Temple's inequality for a Coulomb-plus-quadratic potential in three dimensions

(a) A particle in three dimensions has H = −∇² + V with V = r²/4 − 10/r (ħ²/2m = 1). E₀ is its lowest energy with angular momentum ℓ = 2. Enclose E₀ from the mean and variance of H in simple states, with a proved bound on the next level.
(b) As in (a), with V = r² − 10/r.
(c) As in (a), with V = 4r² − 10/r.

Bounds are rounded outwards (lower ones down, upper ones up), ρ is rounded down, and energy variances are rounded up. Gaps and percentages come from the rounded numbers as printed.

(a) Writing ψ = r²Yf(r), with Y a spherical harmonic, makes f a radial function in 7 dimensions, with ∇²f = f″ + 6f′/r and weight r⁶.

Let E₁ be the next level in this sector. The Coulomb potential V₀ = −15/r has levels eₙ = −225/(4(n + 3)²). Since
  r(V − V₀ − 17/5) = r³/4 − 17r/5 + 5 = (r − 2)²(r/4 + 4/5) + (1/5)(r − 3)² ≥ 0
min–max gives E₁ ≥ −225/64 + 17/5 = −37/320.

If E₁ ≥ ρ, then (H − E₀)(H − ρ) ≥ 0, so a state of mean energy η < ρ and variance σ² gives Temple's bounds η − σ²/(ρ − η) ≤ E₀ ≤ η. Take ρ = −1/6.

For f = φ = e^(−2r), (H + 4)f = (r²/4 + 2/r)φ. Averaging over the normalized φ², ⟨rⁿ⁺¹⟩/⟨rⁿ⟩ = (n + 7)/4, so ⟨1/r²⟩ = 8/15, ⟨1/r⟩ = 2/3, ⟨r⟩ = 7/4, ⟨r²⟩ = 7/2 and ⟨r⁴⟩ = 315/16. Then
  (f, (H + 4)f) = ⟨r²/4 + 2/r⟩ = 7/8 + 4/3 = 53/24
  ‖(H + 4)f‖² = ⟨r⁴/16 + r + 4/r²⟩ = 315/256 + 7/4 + 32/15 = 19637/3840
so η = −4 + 53/24 = −43/24 and σ² = 19637/3840 − (53/24)² < 0.238. Thus E₀ ≥ −43/24 − 0.238/(−1/6 + 43/24) > −1.939.

For f = (1 + 5r/4)φ with φ = e^(−5r/2), (H + 2)f = (5r³/16 + r²/4 − 85r/16 + 33/4 − 5/(2r))φ. Averaging over the normalized φ², ⟨rⁿ⁺¹⟩/⟨rⁿ⟩ = (n + 7)/5, so ⟨1/r²⟩ = 5/6, ⟨1/r⟩ = 5/6, ⟨r⟩ = 7/5, ⟨r²⟩ = 56/25, ⟨r³⟩ = 504/125, ⟨r⁴⟩ = 1008/125, ⟨r⁵⟩ = 11088/625 and ⟨r⁶⟩ = 133056/3125. Then
  ‖f‖² = ⟨25r²/16 + 5r/2 + 1⟩ = 7/2 + 7/2 + 1 = 8
  (f, (H + 2)f) = ⟨25r⁴/64 + 5r³/8 − 409r²/64 + 5r + 41/8 − 5/(2r)⟩ = 63/20 + 63/25 − 2863/200 + 7 + 41/8 − 25/12 = 419/300
  ‖(H + 2)f‖² = ⟨25r⁶/256 + 5r⁵/32 − 417r⁴/128 + 5r³/2 + 7881r²/256 − 2845r/32 + 757/8 − 165/(4r) + 25/(4r²)⟩ = 2079/500 + 693/250 − 26271/1000 + 252/25 + 55167/800 − 3983/32 + 757/8 − 275/8 + 125/24 = 1031/1500
so η = −2 + (419/300)/8 = −4381/2400 and σ² = (1031/1500)/8 − (419/2400)² < 0.0555. Thus E₀ ≥ −4381/2400 − 0.0555/(−1/6 + 4381/2400) > −1.859.

So −1.859 ≤ E₀ ≤ −1.825, a gap of 0.82% of the kinetic energy (4.17). Numerically (uncertified) E₀ ≈ −1.8344. On the same scale the lower bounds −1.939 and −1.859 miss it by 2.5% and 0.59%, and the upper bounds −1.791 and −1.825 by 1.0% and 0.23%. Weinstein's η − σ, which is first order in σ, gives only E₀ ≥ −2.062 for the last state.

(b) The isotonic potential V₀ = r² − 21/(4r²) has levels eₙ = 4n + 4. Since
  r²(V − V₀ + 24/5) = 24r²/5 − 10r + 21/4 = (24/5)(r − 25/24)² + 1/24 ≥ 0
min–max gives E₁ ≥ 8 − 24/5 = 16/5.

Take ρ = 16/5.

For f = φ = e^(−5r/2), (H + 25/4)f = (r² + 5/r)φ. Averaging over the normalized φ², ⟨rⁿ⁺¹⟩/⟨rⁿ⟩ = (n + 7)/5, so ⟨1/r²⟩ = 5/6, ⟨1/r⟩ = 5/6, ⟨r⟩ = 7/5, ⟨r²⟩ = 56/25 and ⟨r⁴⟩ = 1008/125. Then
  (f, (H + 25/4)f) = ⟨r² + 5/r⟩ = 56/25 + 25/6 = 961/150
  ‖(H + 25/4)f‖² = ⟨r⁴ + 10r + 25/r²⟩ = 1008/125 + 14 + 125/6 = 32173/750
so η = −25/4 + 961/150 = 47/300 and σ² = 32173/750 − (961/150)² < 1.86. Thus E₀ ≥ 47/300 − 1.86/(16/5 − 47/300) > −0.455.

For f = (1 + 2r)φ with φ = e^(−3r), Hf = (2r³ + r² − 18r + 19 − 4/r)φ. Averaging over the normalized φ², ⟨rⁿ⁺¹⟩/⟨rⁿ⟩ = (n + 7)/6, so ⟨1/r²⟩ = 6/5, ⟨1/r⟩ = 1, ⟨r⟩ = 7/6, ⟨r²⟩ = 14/9, ⟨r³⟩ = 7/3, ⟨r⁴⟩ = 35/9, ⟨r⁵⟩ = 385/54 and ⟨r⁶⟩ = 385/27. Then
  ‖f‖² = ⟨4r² + 4r + 1⟩ = 56/9 + 14/3 + 1 = 107/9
  (f, Hf) = ⟨4r⁴ + 4r³ − 35r² + 20r + 11 − 4/r⟩ = 140/9 + 28/3 − 490/9 + 70/3 + 11 − 4 = 7/9
  ‖Hf‖² = ⟨4r⁶ + 4r⁵ − 71r⁴ + 40r³ + 346r² − 692r + 505 − 152/r + 16/r²⟩ = 1540/27 + 770/27 − 2485/9 + 280/3 + 4844/9 − 2422/3 + 505 − 152 + 96/5 = 88/15
so η = (7/9)/(107/9) = 7/107 and σ² = (88/15)/(107/9) − (7/107)² < 0.49. Thus E₀ ≥ 7/107 − 0.49/(16/5 − 7/107) > −0.091.

So −0.091 ≤ E₀ ≤ 0.066, a gap of 2.5% of the kinetic energy (6.16). Numerically (uncertified) E₀ ≈ 0.0091. On the same scale the lower bounds −0.455 and −0.091 miss it by 7.5% and 1.6%, and the upper bounds 0.157 and 0.066 by 2.4% and 0.92%. Weinstein's η − σ, which is first order in σ, gives only E₀ ≥ −0.635 for the last state.

(c) The isotonic potential V₀ = 4r² − 4/r² has levels eₙ = 2(4n + 5). Since
  r²(V − V₀ + 25/4) = 25r²/4 − 10r + 4 = (25/4)(r − 4/5)² ≥ 0
min–max gives E₁ ≥ 18 − 25/4 = 47/4.

Take ρ = 47/4.

For f = φ = e^(−3r), (H + 9)f = (4r² + 8/r)φ. Averaging over the normalized φ², ⟨rⁿ⁺¹⟩/⟨rⁿ⟩ = (n + 7)/6, so ⟨1/r²⟩ = 6/5, ⟨1/r⟩ = 1, ⟨r⟩ = 7/6, ⟨r²⟩ = 14/9 and ⟨r⁴⟩ = 35/9. Then
  (f, (H + 9)f) = ⟨4r² + 8/r⟩ = 56/9 + 8 = 128/9
  ‖(H + 9)f‖² = ⟨16r⁴ + 64r + 64/r²⟩ = 560/9 + 224/3 + 384/5 = 9616/45
so η = −9 + 128/9 = 47/9 and σ² = 9616/45 − (128/9)² = 4624/405. Thus E₀ ≥ 47/9 − (4624/405)/(47/4 − 47/9) = 4081/1175 > 3.47.

So 3.47 ≤ E₀ ≤ 5.23, a gap of 17% of the kinetic energy (10.2). Numerically (uncertified) E₀ ≈ 4.586. On the same scale the lower bound misses it by 11%, and the upper by 6.3%. Weinstein's η − σ, which is first order in σ, gives only E₀ ≥ 1.84 for this state.